Two-electron density-matrix bounds for LaH₃, (6e, 8o)

The model geometry is C3v, with these bond lengths in Å: each La–H 2.12. Angle: H1–La–H2 107°. H is the Coulomb Hamiltonian of 6 electrons in the 8 natural orbitals of a ¹A′ CASSCF/def2-SVP (core potential on La) solution, with 4 inner orbitals (3 a′, 1 a″) kept full. This finite model is defined by its integrals in double precision, and its lower bounds say nothing about the continuum.

Orbitals (Cs labels; main atomic weights; outer means beyond the valence shells):
1 (a′): σ(La–H1); H1 1s 61%, La 6s 13%
2 (a′): σ(La–H); H2/H3 1s 61%, La 5d 24%
3 (a″): σ(La–H2, La–H3); H2/H3 1s 67%, La 5d 31%
4 (a′): σ*(La–H1); La 6s 51%, H1 1s 20%, non-valence 13%
5 (a′): σ*(La–H); La 5d 37%, H2/H3 1s 20%, non-valence 23%
6 (a″): σ*(La–H2, La–H3); La 5d 45%, H2/H3 1s 30%, non-valence 25%
7 (a″), 8 (a′): outer

The determinant Φ with occupations |22200000⟩ lies at −32.8123 hartree. E is H's lowest singlet eigenvalue, in millihartree (mEh) from there, and −E will be called the correlation energy. How closely does each positivity condition bound E, and what does it forbid?

Energy bounds are rounded outwards (lower ones down, upper ones up). The gaps and percentages that follow come from the printed numbers, and are rounded down where marked ≥.

⟨H⟩ is linear in the one- and two-electron density matrices (the moments), so its minimum under conditions that every state obeys is a lower bound, here certified in interval arithmetic. The minimizing moments are called the optimum. With annihilators a, occupations n = a†a and their total N, ⟨B†B⟩ ≥ 0 for any linear combination B of monomials aa (D), a†a† (Q) or a†a (G). For aaa (T1) or a†aa (T2), the three-electron terms cancel in ⟨B†B + BB†⟩ ≥ 0. The moments are spin-invariant, and obey the sum rules ⟨X(N − 6)⟩ = ⟨XS_z⟩ = 0 for X = 1 or a†a. So the 6 electrons form 6 singlet and 9 triplet pairs, and the 10 holes 15 and 30. The 583 distinct moments fill blocks of these sizes.
operators | A′ | A″
D, Q, spin 0 | 21 | 15
D, Q, spin 1 | 13 | 15
G, spin 0 | 34 | 30
G, spin 1 | 34 | 30
T1, spin 1/2 | 85 | 83
T1, spin 3/2 | 25 | 31
T2, spin 1/2 | 260 | 252
T2, spin 3/2 | 110 | 114

H couples Φ by V = 104 mEh to a function with occupations |21101100⟩ that lies Δ = 1425 above it, so those two alone reach about Δ/2 − √(V² + Δ²/4) = −7.6. Full CI (606 ¹A′ functions) gives a state Ψ with the leading weights |22200000⟩ 0.952, |21101100⟩ 0.0084, |02220000⟩ 0.0064, |22000200⟩ 0.0037, |21100011⟩ 0.0030, |11211000⟩ 0.0029 and occupations 1.972, 1.966, 1.964, 0.030, 0.027, 0.026, 0.008, 0.008. Ψ proves E ≤ −57.1648 and is numerically exact, so a lower bound's gap to that is its own slack. Among cheaper upper bounds, CISD (73 functions) gives −55.41, CISDT (239 functions) gives −55.45 and CISDTQ (464 functions) gives −57.1498.

In the ladder, Pauli caps each spin orbital at one electron. An eigenvalue is the least value of a condition's mean square over B with coefficients of norm 1, and the last column has those below −10⁻⁵ of the next two conditions, at each optimum.
conditions | E ≥ | gap | gap over −E | seconds | eigenvalues
D | −1231 | 1173.8352 | 2053% | 0.4 | Q −2.0, G −6.0
D+Pauli | −1191 | 1133.8352 | 1983% | 0.3 | Q −1.0, G −1.5
DQ | −93.4 | 36.2352 | 63% | 0.4 | G −0.18, T1 −0.043
DG | −57.897 | 0.7322 | 1.3% | 0.6 | Q −0.013, T1 −0.015
DQG | −57.769 | 0.6042 | 1.1% | 0.8 | T1 −0.0045, T2 −0.016
DQG+T1 | −57.487 | 0.3222 | 0.56% | 1.5 | T2 −0.0052
DQG+T2 | −57.1698 | 0.0050 | 0.0087% | 8.6 | –
DQG+T1+T2 | −57.1698 | 0.0050 | 0.0087% | 10 | –

D alone lets orbital 3 [σ(La–H2, La–H3)] hold 2.83 electrons, and Pauli closes 3.4% of the D gap.

The D+Pauli optimum violates Q, for example on orbitals 2 [σ(La–H)] and 3 [σ(La–H2, La–H3)]. Take B₁ = a†₂↑a†₂↓ and B₂ = a†₃↑a†₃↓.
rounded mean of | Ψ | D+Pauli
B₁†B₁ = (1−n₂↑)(1−n₂↓) = 1 − n₂↑ − n₂↓ + n₂↑n₂↓ | 0.007 | 0.186
B₂†B₂ = (1−n₃↑)(1−n₃↓) = 1 − n₃↑ − n₃↓ + n₃↑n₃↓ | 0.010 | 0.017
B₁†B₂ = a₂↓a₂↑a†₃↑a†₃↓ = a†₃↑a†₃↓a₂↓a₂↑ | 0.007 | −0.729
In the last column the cross term's size exceeds the Cauchy–Schwarz limit √(0.186×0.017) = 0.056. For B = B₁ + B₂, ⟨B†B⟩ = 0.186 + 0.017 − 2×0.729 = −1.255, against 0.031 in Ψ. In all, Q closes 97% of the D+Pauli gap. Imposing this 2×2 block alone gives E ≥ −1143, or 4.4% of the gain from Q. All of Q on these 2 orbitals gives E ≥ −1036, or 14% of that gain.

The DQ optimum violates G, for example on orbitals 2 [σ(La–H)] and 3 [σ(La–H2, La–H3)]. Take B₁ = a†₃↑a₂↓ and B₂ = a†₂↑a₃↓.
rounded mean of | Ψ | DQ
B₁†B₁ = n₂↓(1−n₃↑) = n₂↓ − n₂↓n₃↑ | 0.010 | −0.004
B₂†B₂ = (1−n₂↑)n₃↓ = n₃↓ − n₂↑n₃↓ | 0.009 | −0.005
B₁†B₂ = a†₂↓a₃↑a†₂↑a₃↓ = −a†₂↑a†₂↓a₃↓a₃↑ | −0.007 | −0.013
The last column's −0.005 for B₂ is already impossible, and the cross term makes it worse. For B = B₁ + B₂, ⟨B†B⟩ = −0.004 − 0.005 − 2×0.013 = −0.035, against 0.005 in Ψ. In all, G closes 98% of the DQ gap. Imposing this 2×2 block alone gives E ≥ −91.6, or 5.1% of the gain from G. All of G on these 2 orbitals gives E ≥ −90.3, or 8.7% of that gain.

The DG optimum violates Q, for example on orbitals 1 [σ(La–H1)], 2 [σ(La–H)], 4 [σ*(La–H1)] and 5 [σ*(La–H)]. Take B₁ = a†₄↑a†₄↓, B₂ = a†₅↑a†₅↓, B₃ = a†₂↑a†₂↓ and B₄ = a†₁↑a†₁↓.
rounded mean of | Ψ | DG
B₁†B₁ = (1−n₄↑)(1−n₄↓) = 1 − n₄↑ − n₄↓ + n₄↑n₄↓ | 0.9797 | 0.9829
B₂†B₂ = (1−n₅↑)(1−n₅↓) = 1 − n₅↑ − n₅↓ + n₅↑n₅↓ | 0.9781 | 0.9809
B₃†B₃ = (1−n₂↑)(1−n₂↓) = 1 − n₂↑ − n₂↓ + n₂↑n₂↓ | 0.0067 | 0.0115
B₄†B₄ = (1−n₁↑)(1−n₁↓) = 1 − n₁↑ − n₁↓ + n₁↑n₁↓ | 0.0102 | 0.0113
B₁†B₂ = a₄↓a₄↑a†₅↑a†₅↓ = a†₅↑a†₅↓a₄↓a₄↑ | 0.0040 | 0.0031
B₁†B₃ = a₄↓a₄↑a†₂↑a†₂↓ = a†₂↑a†₂↓a₄↓a₄↑ | −0.0288 | −0.0287
B₁†B₄ = a₄↓a₄↑a†₁↑a†₁↓ = a†₁↑a†₁↓a₄↓a₄↑ | −0.0805 | −0.0829
B₂†B₃ = a₅↓a₅↑a†₂↑a†₂↓ = a†₂↑a†₂↓a₅↓a₅↑ | −0.0447 | −0.0546
B₂†B₄ = a₅↓a₅↑a†₁↑a†₁↓ = a†₁↑a†₁↓a₅↓a₅↑ | −0.0262 | −0.0301
B₃†B₄ = a₂↓a₂↑a†₁↑a†₁↓ = a†₁↑a†₁↓a₂↓a₂↑ | 0.0030 | −0.0019
For B = 2B₁ + B₂ + 11B₃ + 16B₄, the last column gives ⟨B†B⟩ = 4×0.9829 + 0.9809 + 121×0.0115 + 256×0.0113 + 4×0.0031 − 44×0.0287 − 64×0.0829 − 22×0.0546 − 32×0.0301 − 352×0.0019 = −0.1924, against 1.1498 in Ψ. In all, Q closes 17% of the DG gap. Imposing this 4×4 block alone gains next to nothing. All of Q on these 4 orbitals gives E ≥ −57.880, or 13% of the gain from Q.

The DQG optimum violates T1, for example on orbitals 1 [σ(La–H1)], 2 [σ(La–H)], 4 [σ*(La–H1)] and 5 [σ*(La–H)]. Take B₁ = a₅↑a₄↑a₂↑, B₂ = a₅↑a₄↑a₁↑ and B₃ = a₅↑a₂↑a₁↑ (braces are anticommutators).
rounded mean of | Ψ | DQG
{B₁†, B₁} = n₂↑n₄↑n₅↑ + (1−n₂↑)(1−n₄↑)(1−n₅↑) = 1 − n₂↑ − n₄↑ − n₅↑ + n₂↑n₄↑ + n₂↑n₅↑ + n₄↑n₅↑ | 0.0081 | 0.0068
{B₂†, B₂} = n₁↑n₄↑n₅↑ + (1−n₁↑)(1−n₄↑)(1−n₅↑) | 0.0013 | 0.0016
{B₃†, B₃} = n₁↑n₂↑n₅↑ + (1−n₁↑)(1−n₂↑)(1−n₅↑) | 0.0049 | 0.0014
{B₁†, B₂} = [n₄↑n₅↑ − (1−n₄↑)(1−n₅↑)]a†₂↑a₁↑ = −(1 − n₄↑ − n₅↑)a†₂↑a₁↑ | 0.0031 | 0.0033
{B₁†, B₃} = −[n₂↑n₅↑ − (1−n₂↑)(1−n₅↑)]a†₄↑a₁↑ = (1 − n₂↑ − n₅↑)a†₄↑a₁↑ | 0.0000 | 0.0003
{B₂†, B₃} = [n₁↑n₅↑ − (1−n₁↑)(1−n₅↑)]a†₄↑a₂↑ = −(1 − n₁↑ − n₅↑)a†₄↑a₂↑ | 0.0000 | −0.0012
For B = B₁ − 2B₂ − B₃, the last column gives ⟨B†B + BB†⟩ = 0.0068 + 4×0.0016 + 0.0014 − 4×0.0033 − 2×0.0003 − 4×0.0012 = −0.0040, against 0.0058 in Ψ. In all, T1 closes 47% of the DQG gap. Imposing this 3×3 block alone gives E ≥ −57.765, or 1.4% of the gain from T1. All of T1 on these 4 orbitals gives E ≥ −57.738, or 11% of that gain.

The DQG optimum violates T2, for example on orbitals 4 [σ*(La–H1)], 5 [σ*(La–H)] and 6 [σ*(La–H2, La–H3)]. Take B₁ = a†₄↓a₆↑a₅↑ and B₂ = a†₅↓a₆↑a₅↑.
rounded mean of | Ψ | DQG
{B₁†, B₁} = (1−n₄↓)n₅↑n₆↑ + n₄↓(1−n₅↑)(1−n₆↑) = n₄↓ − n₄↓n₅↑ − n₄↓n₆↑ + n₅↑n₆↑ | 0.0094 | 0.0020
{B₂†, B₂} = n₅↑(1−n₅↓)n₆↑ + (1−n₅↑)n₅↓(1−n₆↑) | 0.0038 | 0.0016
{B₁†, B₂} = −[n₅↑n₆↑ − (1−n₅↑)(1−n₆↑)]a†₅↓a₄↓ = (1 − n₅↑ − n₆↑)a†₅↓a₄↓ | −0.0037 | −0.0027
In the last column the cross term's size exceeds the Cauchy–Schwarz limit √(0.0020×0.0016) = 0.0018. For B = B₁ + B₂, ⟨B†B + BB†⟩ = 0.0020 + 0.0016 − 2×0.0027 = −0.0018, against 0.0058 in Ψ. In all, T2 closes 99.2% of the DQG gap. Imposing this 2×2 block alone gives E ≥ −57.765, or 0.7% of the gain from T2. All of T2 on these 3 orbitals gives E ≥ −57.744, or 4.2% of that gain.

The DQG+T1 optimum violates T2, for example on orbitals 4 [σ*(La–H1)], 5 [σ*(La–H)] and 6 [σ*(La–H2, La–H3)]. Take B₁ = a†₆↓a₅↑a₄↑, B₂ = a†₄↓a₆↑a₅↑ and B₃ = a†₅↓a₆↑a₅↑.
rounded mean of | Ψ | DQG+T1
{B₁†, B₁} = n₄↑n₅↑(1−n₆↓) + (1−n₄↑)(1−n₅↑)n₆↓ = n₆↓ + n₄↑n₅↑ − n₄↑n₆↓ − n₅↑n₆↓ | 0.00646 | 0.00750
{B₂†, B₂} = (1−n₄↓)n₅↑n₆↑ + n₄↓(1−n₅↑)(1−n₆↑) | 0.00943 | 0.00697
{B₃†, B₃} = n₅↑(1−n₅↓)n₆↑ + (1−n₅↑)n₅↓(1−n₆↑) | 0.00378 | 0.00255
{B₁†, B₂} = [n₅↑ + (1−n₅↑)]a†₄↑a†₄↓a₆↓a₆↑ = a†₄↑a†₄↓a₆↓a₆↑ | 0.00196 | 0.00136
{B₁†, B₃} = [n₅↑ + (1−n₅↑)]a†₄↑a†₅↓a₆↓a₆↑ = a†₄↑a†₅↓a₆↓a₆↑ | 0.00283 | 0.00205
{B₂†, B₃} = −[n₅↑n₆↑ − (1−n₅↑)(1−n₆↑)]a†₅↓a₄↓ = (1 − n₅↑ − n₆↑)a†₅↓a₄↓ | −0.00367 | −0.00398
For B = B₁ − B₂ − 2B₃, the last column gives ⟨B†B + BB†⟩ = 0.00750 + 0.00697 + 4×0.00255 − 2×0.00136 − 4×0.00205 − 4×0.00398 = −0.00217, against 0.00109 in Ψ. In all, T2 closes 98% of the DQG+T1 gap. Imposing this 3×3 block alone gives E ≥ −57.484, or 0.9% of the gain from T2. All of T2 on these 3 orbitals gives E ≥ −57.483, or 1.3% of that gain.

The optima's moments, here and above, are uncertified. In this selection, n with no arrow counts both spins, and S is an orbital's spin.
rounded mean of | Ψ | DQG+T1+T2 | DQG+T1 | DQG | DQ
n₁ | 1.972 | 1.972 | 1.971 | 1.971 | 1.962
n₂ | 1.966 | 1.966 | 1.966 | 1.966 | 1.959
n₃ | 1.964 | 1.964 | 1.964 | 1.964 | 1.957
n₄ | 0.030 | 0.030 | 0.030 | 0.030 | 0.034
n₅ | 0.027 | 0.027 | 0.027 | 0.027 | 0.027
n₆ | 0.026 | 0.026 | 0.026 | 0.027 | 0.027
n₇, n₈ | 0.008 | 0.008 | 0.008 | 0.008 | 0.017
a†₄↑a†₄↓a₁↓a₁↑ | −0.081 | −0.081 | −0.081 | −0.083 | −0.128
a†₆↑a†₆↓a₃↓a₃↑ | −0.061 | −0.061 | −0.064 | −0.068 | −0.091
a†₅↑a†₅↓a₂↓a₂↑ | −0.045 | −0.045 | −0.048 | −0.054 | −0.070
S₂·S₃ | −0.011 | −0.011 | −0.007 | −0.004 | −0.009
S₅·S₆ | −0.007 | −0.007 | −0.006 | −0.006 | −0.008

So −57.1698 ≤ E ≤ −57.1648. CISD provably holds at least 55.41/57.769 ≥ 95.9% of the correlation energy by DQG, and 55.41/57.1698 ≥ 96.9% by DQG+T1+T2.